Three-index conditions on a few orbitals: SBO, (7e, 6o)

The model geometry is linear, with these bond lengths in Å: B–O 1.21; B–S 1.74. H is the Coulomb Hamiltonian of 7 electrons in the 6 natural orbitals of a ²B₁ CASSCF/def2-SVP solution, with 11 inner orbitals (9 a₁, 1 b₁, 1 b₂) kept full. This finite model is defined by its integrals in double precision, and its lower bounds say nothing about the continuum.

Orbitals (C2v labels; main atomic weights):
1 (b₂): S 3pπ
2 (b₂): π(B–O); O 2p 78%, B 2p 19%
3 (b₁): π(B–O); O 2p 69%, B 2p 28%
4 (b₁): S 3pπ
5 (b₁): π*(B–O, B–S); B 2p 63%, O 2p 22%, non-valence 10%
6 (b₂): π*(B–O, B–S); B 2p 62%, O 2p 19%, non-valence 13%

The determinant Φ with occupations |222100⟩ and unpaired spins up lies at −496.9099 hartree. E is H's lowest doublet eigenvalue, in millihartree (mEh) from there, and −E will be called the correlation energy. On which orbitals must T1 and T2′ be imposed to mend the DQG lower bound?

Energy bounds are rounded outwards (lower ones down, upper ones up). The gaps and percentages that follow come from the printed numbers.

⟨H⟩ is linear in the one- and two-electron density matrices (the moments), so its minimum under conditions that every state obeys is a lower bound, here certified in interval arithmetic. The minimizing moments are called the optimum. With annihilators a, occupations n = a†a and their total N, ⟨B†B⟩ ≥ 0 for any linear combination B of monomials aa (D), a†a† (Q) or a†a (G). For aaa (T1) or a†aa (T2), the three-electron terms cancel in ⟨B†B + BB†⟩ ≥ 0. T2′ is ⟨B†B + CC†⟩ ≥ 0, where C is of type a†aa and B adds single annihilators to it. With S_z = S = 1/2, the sum rules are ⟨X(N↑ − 4)⟩ = ⟨X(N↓ − 3)⟩ = ⟨XS₊⟩ = 0 for X = 1 or a†a.

Full CI (105 ²B₁ functions) gives a state Ψ with the leading weights |222100⟩ 0.955, |211111⟩ 0.016, |220120⟩ 0.011, |202102⟩ 0.0096, |211201⟩ 0.0022, |220210⟩ 0.0020 and occupations 1.999, 1.960, 1.952, 1.004, 0.044, 0.041. Another doublet lies only about 2.0 mEh higher, so an optimum may resemble a mixture of states more than Ψ. Ψ proves E ≤ −72.658 and is numerically exact, so a lower bound's gap to that is its own slack. DQG gives E ≥ −77.01 in 0.2 s, a gap of 4.352 mEh, or 6.0% of the correlation energy.

Restricted to k orbitals, T1 and T2′ are matrices with one row for each operator, or C(2k,3) + 2k C(2k,2) + 2k rows. The DQG optimum, with (uncertified) occupations 1.706, 1.921, 1.949, 1.328, 0.050, 0.046, violates them by over 10⁻⁵ on 1 of the 15 pairs, 15 of the 20 triples and 15 of the 15 quadruples of orbitals. An eigenvalue is the least value of a condition's mean square over B with coefficients of norm 1. Each line below adds the conditions on one of the most violated sets to DQG, or on all sets of a size at once, as separate matrices.
orbitals | rows | lowest eigenvalue | E ≥ | DQG gap closed
{2,6} | 32 | −0.00080 | −76.99 | 0.5%
{1,2,6} | 116 | −0.011 | −76.66 | 8.0%
{3,4,5} | 116 | −0.011 | −76.69 | 7.4%
{1,3,5} | 116 | −0.0049 | −76.94 | 1.6%
{1,2,3,6} | 288 | −0.011 | −76.44 | 13%
{1,2,4,6} | 288 | −0.011 | −76.53 | 11%
{1,2,5,6} | 288 | −0.011 | −76.39 | 14%
{1,3,4,5} | 288 | −0.011 | −76.44 | 13%
all pairs | 480 | – | −76.99 | 0.5%
all triples | 2320 | – | −76.37 | 15%
all quadruples | 4320 | – | −75.72 | 30%

Now grow the best of those quadruples, 1 [S 3pπ], 2 [π(B–O)] and 5, 6 [π*(B–O, B–S)], by adding each time the orbital that exposes the lowest eigenvalue. The DQG optimum violates T1 on the set. For B = a₆↓a₂↓a₁↓ (braces are anticommutators), {B†, B} = n₁↓n₂↓n₆↓ + (1−n₁↓)(1−n₂↓)(1−n₆↓) = 1 − n₁↓ − n₂↓ − n₆↓ + n₁↓n₂↓ + n₁↓n₆↓ + n₂↓n₆↓ has the rounded mean 0.000 in Ψ, but −0.011 in that optimum.
The DQG optimum violates T2′ on the set. Take B₁ = a†₆↑a₆↓a₁↓ and B₂ = a†₂↑a₂↓a₁↓.
rounded mean of | Ψ | DQG
{B₁†, B₁} = n₁↓(1−n₆↑)n₆↓ + (1−n₁↓)n₆↑(1−n₆↓) = n₆↑ − n₁↓n₆↑ + n₁↓n₆↓ − n₆↑n₆↓ | 0.0091 | 0.0065
{B₂†, B₂} = n₁↓(1−n₂↑)n₂↓ + (1−n₁↓)n₂↑(1−n₂↓) | 0.0095 | 0.0048
{B₁†, B₂} = [n₁↓ + (1−n₁↓)]a†₂↑a†₆↓a₆↑a₂↓ = a†₂↑a†₆↓a₆↑a₂↓ | −0.0086 | −0.0085
In the last column the cross term's size exceeds the Cauchy–Schwarz limit √(0.0065×0.0048) = 0.0056. For B = B₁ + B₂, ⟨B†B + BB†⟩ = 0.0065 + 0.0048 − 2×0.0085 = −0.0057, against 0.0014 in Ψ. With 288 rows on {1,2,5,6} (0.3 s), E ≥ −76.39: 14% of the DQG gap is closed.

Adding orbital 3 or 4 would expose an eigenvalue of −0.0056 or −0.0057, so 4 [S 3pπ] is next. The previous optimum violates T1 on the enlarged set. Take B₁ = a₅↓a₂↓a₁↓ and B₂ = a₆↓a₄↓a₂↓.
rounded mean of | Ψ | optimum
{B₁†, B₁} = n₁↓n₂↓n₅↓ + (1−n₁↓)(1−n₂↓)(1−n₅↓) = 1 − n₁↓ − n₂↓ − n₅↓ + n₁↓n₂↓ + n₁↓n₅↓ + n₂↓n₅↓ | 0.016 | 0.023
{B₂†, B₂} = n₂↓n₄↓n₆↓ + (1−n₂↓)(1−n₄↓)(1−n₆↓) | 0.001 | 0.001
{B₁†, B₂} = −[n₂↓ + (1−n₂↓)]a†₁↓a†₅↓a₆↓a₄↓ = −a†₁↓a†₅↓a₆↓a₄↓ | −0.001 | −0.012
In the last column the cross term's size exceeds the Cauchy–Schwarz limit √(0.023×0.001) = 0.005. For B = B₁ + 2B₂, ⟨B†B + BB†⟩ = 0.023 + 4×0.001 − 4×0.012 = −0.021, against 0.016 in Ψ.
The previous optimum violates T2′ on the enlarged set. Take B₁ = a†₄↓a₆↓a₂↓ and B₂ = a†₅↓a₆↓a₂↓.
rounded mean of | Ψ | optimum
{B₁†, B₁} = n₂↓(1−n₄↓)n₆↓ + (1−n₂↓)n₄↓(1−n₆↓) = n₄↓ − n₂↓n₄↓ + n₂↓n₆↓ − n₄↓n₆↓ | 0.0007 | 0.0280
{B₂†, B₂} = n₂↓(1−n₅↓)n₆↓ + (1−n₂↓)n₅↓(1−n₆↓) | 0.0014 | 0.0012
{B₁†, B₂} = −[n₂↓n₆↓ − (1−n₂↓)(1−n₆↓)]a†₅↓a₄↓ = (1 − n₂↓ − n₆↓)a†₅↓a₄↓ | −0.0002 | −0.0112
In the last column the cross term's size exceeds the Cauchy–Schwarz limit √(0.0280×0.0012) = 0.0058. For B = B₁ + 2B₂, ⟨B†B + BB†⟩ = 0.0280 + 4×0.0012 − 4×0.0112 = −0.0120, against 0.0055 in Ψ. With 580 rows on {1,2,4,5,6} (0.6 s), E ≥ −75.76: 29% of the DQG gap is closed.

Orbital 3 [π(B–O)] comes last. The previous optimum violates T1 on the enlarged set. Take B₁ = a₅↓a₂↓a₁↓, B₂ = a₆↓a₃↓a₁↓ and B₃ = a₆↓a₄↓a₂↓.
rounded mean of | Ψ | optimum
{B₁†, B₁} = n₁↓n₂↓n₅↓ + (1−n₁↓)(1−n₂↓)(1−n₅↓) = 1 − n₁↓ − n₂↓ − n₅↓ + n₁↓n₂↓ + n₁↓n₅↓ + n₂↓n₅↓ | 0.0164 | 0.0202
{B₂†, B₂} = n₁↓n₃↓n₆↓ + (1−n₁↓)(1−n₃↓)(1−n₆↓) | 0.0146 | 0.0110
{B₃†, B₃} = n₂↓n₄↓n₆↓ + (1−n₂↓)(1−n₄↓)(1−n₆↓) | 0.0008 | 0.0014
{B₁†, B₂} = [n₁↓ + (1−n₁↓)]a†₂↓a†₅↓a₆↓a₃↓ = a†₂↓a†₅↓a₆↓a₃↓ | 0.0144 | 0.0153
{B₁†, B₃} = −[n₂↓ + (1−n₂↓)]a†₁↓a†₅↓a₆↓a₄↓ = −a†₁↓a†₅↓a₆↓a₄↓ | −0.0006 | −0.0045
{B₂†, B₃} = [n₆↓ + (1−n₆↓)]a†₁↓a†₃↓a₄↓a₂↓ = a†₁↓a†₃↓a₄↓a₂↓ | −0.0003 | 0.0019
For B = B₁ − B₂ + B₃, the last column gives ⟨B†B + BB†⟩ = 0.0202 + 0.0110 + 0.0014 − 2×0.0153 − 2×0.0045 − 2×0.0019 = −0.0108, against 0.0024 in Ψ.
The previous optimum violates T2′ on the enlarged set. Take B₁ = a†₁↓a₆↑a₃↑, B₂ = a†₁↓a₅↑a₂↑ and B₃ = a†₄↓a₅↑a₃↑.
rounded mean of | Ψ | optimum
{B₁†, B₁} = (1−n₁↓)n₃↑n₆↑ + n₁↓(1−n₃↑)(1−n₆↑) = n₁↓ − n₁↓n₃↑ − n₁↓n₆↑ + n₃↑n₆↑ | 0.0177 | 0.0230
{B₂†, B₂} = (1−n₁↓)n₂↑n₅↑ + n₁↓(1−n₂↑)(1−n₅↑) | 0.0161 | 0.0135
{B₃†, B₃} = n₃↑(1−n₄↓)n₅↑ + (1−n₃↑)n₄↓(1−n₅↑) | 0.0018 | 0.0016
{B₁†, B₂} = [(1−n₁↓) + n₁↓]a†₃↑a†₆↑a₅↑a₂↑ = a†₃↑a†₆↑a₅↑a₂↑ | 0.0156 | 0.0172
{B₁†, B₃} = −[n₃↑ + (1−n₃↑)]a†₄↓a†₆↑a₅↑a₁↓ = −a†₄↓a†₆↑a₅↑a₁↓ | −0.0001 | −0.0028
{B₂†, B₃} = [n₅↑ + (1−n₅↑)]a†₂↑a†₄↓a₃↑a₁↓ = a†₂↑a†₄↓a₃↑a₁↓ | −0.0001 | 0.0005
For B = B₁ − B₂ + B₃, the last column gives ⟨B†B + BB†⟩ = 0.0230 + 0.0135 + 0.0016 − 2×0.0172 − 2×0.0028 − 2×0.0005 = −0.0029, against 0.0044 in Ψ. With 1,024 rows on {1,2,3,4,5,6} (2.0 s), E ≥ −73.153: 89% of the DQG gap is closed, and 0.495 mEh (0.68% of the correlation energy) is left.

Leaving one orbital out loses part of the full gain, from DQG to T1 and T2′ on all orbitals:
orbital | occupation in Ψ | E ≥ | share of the full gain lost
1 [S 3pπ] | 1.999 | −74.87 | 45%
2 [π(B–O)] | 1.960 | −75.76 | 68%
3 [π(B–O)] | 1.952 | −75.76 | 68%
4 [S 3pπ] | 1.004 | −75.21 | 53%
5 [π*(B–O, B–S)] | 0.044 | −75.85 | 70%
6 [π*(B–O, B–S)] | 0.041 | −76.12 | 77%